Two strictly correlated electrons in a dot of 16 squares

In the continuous plane, the density ρ is constant on unit squares, listed with their lowest corners: A (1,0) 0.1, B (2,0) 0.1, C (0,1) 0.15, D (1,1) 0.1, E (2,1) 0.2, F (3,1) 0.05, G (0,2) 0.15, H (1,2) 0.1, J (2,2) 0.1, K (3,2) 0.2, L (0,3) 0.1, M (1,3) 0.1, P (2,3) 0.2, Q (3,3) 0.1, R (0,4) 0.1, Y (1,4) 0.15. Pairs at distance d repel with w = 1/d. V is the least mean repulsion of any plan, a joint distribution of the 2 positions with density ρ.

Bounds on V are rounded outwards (lower ones down, upper ones up). Gaps come from the printed numbers.

With ∫rρ = (3.8, 5.1) and ∫r²ρ ≈ 25.533, the mean d² of a pair is at most 2(25.533 − 40.45/2) ≈ 10.62, which would need a fixed centre of mass. As w is falling and convex in d², V ≥ 0.306.

A plan on cell centres becomes a continuous one, with the same distances, when all particles slide together across their cells. This one gives V ≤ 0.346:
probability | cells | d² | repulsion, rounded
0.1 | AP | 10 | 0.316
0.1 | BM | 10 | 0.316
0.05 | CK | 10 | 0.316
0.1 | CP | 8 | 0.354
0.05 | DQ | 8 | 0.354
0.05 | DY | 9 | 0.333
0.1 | EL | 8 | 0.354
0.1 | EY | 10 | 0.316
0.05 | FH | 5 | 0.447
0.15 | GK | 9 | 0.333
0.05 | HQ | 5 | 0.447
0.1 | JR | 8 | 0.354

For a lower bound, take any plan and round each coordinate up or down at random, independently and without bias, to a mesh of spacing h. That adds a variance of h²/6 on average, so if w″ ≤ κ the repulsion rises by at most κh²/6 for each pair and axis, or κh²/3 in all. Lowering 1/d to (3c² − d²)/(2c³) for d < c makes κ = 2/c³. Whatever the plan, each cell's weight goes equally to its corners, giving node occupations m. So for any potential u on the nodes, the rounded plan costs at least the mesh bound, Σmu + min(repulsion − Σu), minimized over all their configurations. For h = 1 and c = 3.1, with an optimal u rounded:
y = 0, x = 1, 2, 3: m = 0.025, 0.05, 0.025; u = 0.009, 0.016, 0.007
y = 1, x = 0, 1, 2, 3, 4: m = 0.0375, 0.0875, 0.125, 0.0875, 0.0125; u = 0.027, 0.083, 0.099, 0.06, 0.007
y = 2, x = 0, 1, 2, 3, 4: m = 0.075, 0.125, 0.125, 0.1375, 0.0625; u = 0.066, 0.15, 0.173, 0.129, 0.046
y = 3, x = 0, 1, 2, 3, 4: m = 0.0625, 0.1125, 0.125, 0.15, 0.075; u = 0.083, 0.166, 0.19, 0.146, 0.062
y = 4, x = 0, 1, 2, 3, 4: m = 0.05, 0.1125, 0.1125, 0.075, 0.025; u = 0.044, 0.113, 0.129, 0.09, 0.023
y = 5, x = 0, 1, 2: m = 0.025, 0.0625, 0.0375; u = 0, 0.039, 0.046
Rounded down, Σmu is 0.2082 and the minimum is 0.1036, with particles at (3, 0) and (1, 4).

Finer meshes, with upper bounds from sliding plans across cells of side h (the best of which stands for V in gap/V), give
h | nodes | c | mesh bound | κh²/3, rounded up | V ≥ | V ≤ | gap/V | time
1 | 26 | 3.1 | 0.311 | 0.023 | 0.288 | 0.346 | 18% | 0.02 s
1/2 | 83 | 3 | 0.3208 | 0.0062 | 0.3146 | 0.3323 | 5.4% | 0.03 s
1/3 | 172 | 2.9 | 0.3235 | 0.0031 | 0.3204 | 0.3303 | 3.0% | 0.07 s
1/4 | 293 | 2.9 | 0.3239 | 0.0018 | 0.3221 | 0.3295 | 2.3% | 0.1 s
1/6 | 631 | 2.8 | 0.3255 | 0.0009 | 0.3246 | 0.3289 | 1.3% | 0.8 s
1/8 | 1097 | 2.8 | 0.3256 | 0.0005 | 0.3251 | 0.3287 | 1.1% | 2 s

Averages over the finest plan (uncertified):
one electron in | its partner's position | distance
A, around (1.5, 0.5) | (2.3, 3.4) | 3.0
B, around (2.5, 0.5) | (1.7, 3.4) | 3.0
C, around (0.5, 1.5) | (2.9, 3.2) | 3.0
D, around (1.5, 1.5) | (2.5, 4.2) | 3.0
E, around (2.5, 1.5) | (1.0, 4.2) | 3.2
F, around (3.5, 1.5) | (1.1, 3.1) | 3.0
G, around (0.5, 2.5) | (3.5, 2.6) | 3.0
H, around (1.5, 2.5) | (3.1, 2.6) | 2.8
J, around (2.5, 2.5) | (0.3, 3.0) | 3.0
K, around (3.5, 2.5) | (0.5, 2.6) | 3.0
L, around (0.5, 3.5) | (3.1, 1.9) | 3.1
M, around (1.5, 3.5) | (2.7, 0.8) | 3.1
P, around (2.5, 3.5) | (1.2, 0.9) | 3.0
Q, around (3.5, 3.5) | (1.0, 1.9) | 3.0
R, around (0.5, 4.5) | (2.4, 2.0) | 3.1
Y, around (1.5, 4.5) | (2.1, 1.5) | 3.1